7 repelling beads joined by 9 springs

Classical beads a to g move in three dimensions. Each of the springs ab, bc, bd, be, cd, cf, de, ef, fg has the energy r²/2, and each of the 21 pairs of beads adds −ln r, r being their distance. Springs can cross. Enclose the lowest energy E₀.

Bounds are rounded outwards (lower ones down, upper ones up), the best c down, and energies in other dimensions up. Gaps come from the printed bounds.

For any w > 0, −ln r ≥ m(w) − wr²/2 with m = (1 + ln w)/2, and equality at w = 1/r². Giving each pair a weight w leaves Σ m(w) plus a quadratic form in the positions, with the matrix Ω = L − L(w), where L is the springs' graph Laplacian and L(w) that of the weights. So Ω ⪰ 0 proves E₀ ≥ Σ m(w).

Equal weights. The degrees are 1, 4, 3, 3, 3, 3, 1, and det(λ − L) = λ(λ − 3)(λ⁵ − 15λ⁴ + 81λ³ − 189λ² + 180λ − 56). Its lowest nonzero root, 0.61504, must cover the eigenvalue 7w of L(w), so w = 0.08786 (rounded down) and E₀ ≥ −15.04.

Paths. There are 9, 8, 3, 1 pairs at graph distances D = 1, 2, 3, 4. Try w = c/D². By Cauchy–Schwarz a pair's r² is at most D times the sum of r² along a shortest path, so it loads each spring there by c/D, shared equally among such paths. The loads, divided by c, are
ab: 1 + 3/2 + 1/3 + 1/4 = 3.0833
fg: 1 + 2/2 + 2/3 + 1/4 = 2.9167
cf ef: 1 + (7/3)/2 + (3/2)/3 + (1/2)/4 = 2.7917
bc be: 1 + (11/6)/2 + 1/3 + (1/2)/4 = 2.375
cd de: 1 + (5/6)/2 + (1/2)/3 = 1.5833
bd: 1 + 1/2 = 1.5
Loads up to 1 keep Ω ⪰ 0, so c ≈ 0.3243. The unrounded c gives m ≈ −0.0630, −0.7562, −1.1616, −1.4493 and E₀ ≥ −11.56. Testing Ω directly allows c = 0.3912, for −9.59.

Free weights. E is convex in the Gram matrix of the beads, so its minimum in 6 dimensions is easy to find, and its unrounded distances give the best w, here rounded down.
pairs | D | r | w | m
ab | 1 | 1.838 | 0.295 | −0.1104
bc be | 1 | 1.586 | 0.397 | 0.0381
bd | 1 | 1.041 | 0.922 | 0.4594
cd de | 1 | 1.139 | 0.77 | 0.3693
cf ef | 1 | 1.711 | 0.341 | −0.0379
fg | 1 | 1.747 | 0.327 | −0.0589
ac ae | 2 | 3.353 | 0.0889 | −0.7101
ad | 2 | 2.754 | 0.131 | −0.5163
bf | 2 | 3.038 | 0.108 | −0.6128
ce | 2 | 1.233 | 0.657 | 0.2900
cg eg | 2 | 3.400 | 0.0865 | −0.7238
df | 2 | 2.460 | 0.165 | −0.4009
af | 3 | 4.850 | 0.0425 | −1.0791
bg | 3 | 4.780 | 0.0437 | −1.0652
dg | 3 | 4.182 | 0.0571 | −0.9315
ag | 4 | 6.577 | 0.0231 | −1.3840
Ω has the diagonal 0.331, 1.837, 0.66, 0.185, 0.66, 1.676, 0.376, and exact elimination finds only the positive pivots 0.331, 0.334, 0.124, 0.01, 0.005, 0.006. So E₀ ≥ −7.539. Weights of 14 digits (<0.01 s) give −7.523990, and with the best of 150 descents in 3D,
−7.523990 ≤ E₀ ≤ −7.523989.

Relative to the spring energy, which the virial theorem fixes at 10.5, the gap is 72% with equal weights, 38% with paths, 20% with the best c and under 0.0001% with free weights. The relaxed optimum spans 3 dimensions (numerically), with Σx² = 26.8, 0.788, 0.760 along its principal axes. The best energies found in 1D (−6.6384) and in 2D (−7.4335) obey the same bound.